The spin population of Mg in triplet MgC from energy bounds alone

MgC has a bond of 2.09 Å, with z pointing from Mg to C. Ĥ is the Coulomb Hamiltonian of 6 electrons (12 more are frozen) in 8 orbitals: 5σ² 6σ² 2π² of Hartree–Fock (ROHF) in cc-pVTZ, and the 4 virtual combinations closest to the ANO-RCC-MB space. Its rounded integrals define a finite-basis problem, not the continuum one. Energies are in mEh, with totals counted from E(ROHF) = −237.295 Eh. The spin-averaged Fock levels are 5σ −699 (83% on C), 6σ −261 (66% on Mg), 2π −107 (94% on C), 7σ 32 (54% on Mg), 3π 102 (94% on Mg) and 8σ 278 (64% on Mg). Percentages are uncertified weights of orbitals on atoms and, below, of vectors in excitations i → a of the ROHF determinant (only the largest are listed).

ψ is the lowest of 384 ³A₂ states (in C₂v), and A is the spin population of Mg, n↑ − n↓ on that atom for the largest S_z. Operators are projected on these states. Atomic orbitals are the valence ANO-RCC-MB functions, projected on the active orbitals and Löwdin-orthogonalized. Enclose ⟨A⟩ in ψ from the concavity of the lowest energy of Ĥ + λA, using a sharp floor under the second level and these trial states, found anew at each λ in fixed orbitals: Ritz vectors in the Hartree–Fock determinant's Krylov spaces. Bounds are rounded outwards. Widths are taken from the printed bounds; other table entries, intermediate steps and diagnostics use unrounded values.

As exceptions, the worked example's bounds on ⟨A⟩, its δ, each λ* and ratios quoted in the text come from the printed numbers. The Ritz bound U is rounded up, and Temple's L down.

The ROHF value is 0.111. A's spectrum lies between A₋ = −2 and A₊ = 4. With ψ as a trial state, the lowest ³A₂ level of Ĥ + λ(A − 0.11) obeys E₀(λ) ≤ E₀(0) + λ(⟨A⟩ − 0.11). So ⟨A⟩ is enclosed by a Ritz bound U ≥ E₀(0) and Temple's L = E − σ²/(β − E) ≤ E₀(±λ), where E and σ are a trial state's mean energy and spread. β is the second level (at λ = 0, 73% 6σ → 7σ) rounded down, and is proved by an untimed Cholesky factorization after lifting the lowest state. λ is in mEh.

Krylov 12 (12 functions) has U = −82.068. At λ = 20, L = −87.5710 − 7.7334²/(19 + 87.5710) ≈ −88.133, so ⟨A⟩ ≥ 0.11 + (−88.133 + 82.068)/20 ≈ −0.20. At λ = −20, L = −79.5518 − 7.3383²/(−11 + 79.5518) ≈ −80.338, so ⟨A⟩ ≤ 0.11 + (−82.068 + 80.338)/20 ≈ 0.03.
λ | E | σ | β | L | ⟨A⟩
−100 | −132.626 | 18.9 | −95 | −142.157 | ≤ 0.72
−50 | −85.593 | 10.1 | −37 | −87.709 | ≤ 0.23
−20 | −79.552 | 7.34 | −11 | −80.338 | ≤ 0.03
−10 | −80.332 | 8.45 | −3 | −81.255 | ≤ 0.03
−5 | −81.096 | 8.74 | 1 | −82.027 | ≤ 0.11
0 | −82.069 | 8.82 | 5 | −82.963 | –
5 | −83.223 | 8.72 | 9 | −84.048 | ≥ −0.29
10 | −84.536 | 8.48 | 12 | −85.281 | ≥ −0.22
20 | −87.571 | 7.73 | 19 | −88.133 | ≥ −0.20
50 | −99.120 | 5.11 | 36 | −99.314 | ≥ −0.24
100 | −123.771 | 3.01 | 46 | −123.825 | ≥ −0.31

Summed over excited states, the uncertified curvature −E₀″(0) is χ = 2×0.455²/88 (73% 6σ → 7σ) + 2×0.242²/138 (32% 6σ → 7σ) + 2×0.228²/212 (50% 6σ 2π → 7σ 3π) + 2×0.208²/261 (34% 6σ → 7σ) + … ≈ 0.00705. If the uncertainty δ = U − L(0) = 0.895 and χ stayed constant, ±λ would give a width of 2δ/λ + χλ, which is least, 0.22, at λ* = √(1.790/0.00705) ≈ 16. Of the actual 0.23, rounding aside, about 67% comes from curvature, 26% from the errors of L and the rest from the error of U. Upper bounds E cannot replace L: doing so at λ = ±0.2 would claim [−0.10418, −0.10273], and miss the true −0.10175.

For each trial space, trying round λ in a range set by λ*, the excitation gap and A's spread, and with the width in units of 0.213, the distance from ROHF's 0.111 to the uncertified true −0.102:
trial | dimension | ms each | δ | λ* | best λ tried | lower | upper | width
ROHF | 1 | <0.1 | 7500 | 1500 | 200, −2 | A₋ | A₊ | 28
Krylov 2 | 2 | 0.5 | 250 | 270 | 200, −20 | −2 | A₊ | 28
Krylov 4 | 4 | 0.8 | 84 | 150 | 200, −50 | −1.2 | 4.0 | 24
Krylov 6 | 6 | 1 | 26 | 86 | 200, −50 | −0.6 | 1.4 | 9.4
Krylov 8 | 8 | 1 | 8.5 | 49 | 100, −20 | −0.36 | 0.40 | 3.6
Krylov 12 | 12 | 2 | 0.90 | 16 | ±20 | −0.20 | 0.03 | 1.1
Krylov 16 | 16 | 2 | 0.083 | 4.9 | ±5 | −0.133 | −0.063 | 0.33
Krylov 24 | 24 | 3 | 5.8×10⁻⁵ | 0.13 | ±0.1 | −0.1027 | −0.1008 | 0.0089

From Krylov 12 to Krylov 24, δ shrinks 16000-fold and the width 120-fold. The ROHF value, 0.110597, is first excluded by Krylov 12, and Krylov 24 proves that correlation in this space lowers ⟨A⟩ by 0.2113 to 0.2133. ⟨A⟩ is negative, as Krylov 16 is the first to prove, which no single ROHF determinant can reproduce. Of the uncertified shift, −0.213, changes of spin occupation (chiefly 5σ +0.018, 6σ +0.009, 2π −0.149, 7σ +0.074 and 3π +0.038) supply 0.083. The other −0.296 is off-diagonal, A_pq times the spin density matrix, with its largest terms from 6σ–7σ (2×0.393×(−0.362) ≈ −0.28) and 2π–3π (4×0.229×0.0792 ≈ 0.073).

Varying Mg–C, with new orbitals, Krylov 24 gives:
Mg–C | ROHF value | β − U | δ | λ | lower | upper
1.80 Å | 0.18 | 86 | 4.0×10⁻⁵ | ±0.1 | −0.1101 | −0.1084
2.09 Å | 0.11 | 87 | 5.8×10⁻⁵ | ±0.1 | −0.1027 | −0.1008
2.40 Å | 0.06 | 87 | 0.00010 | ±0.2 | −0.0854 | −0.0831
2.80 Å | 0.02 | 86 | 1.7×10⁻⁵ | ±0.1 | −0.04593 | −0.04532
3.30 Å | 0.01 | 89 | 3.3×10⁻⁶ | ±0.1 | −0.01392 | −0.01378

So ⟨A⟩ rises at each step from 1.80 Å to 3.30 Å.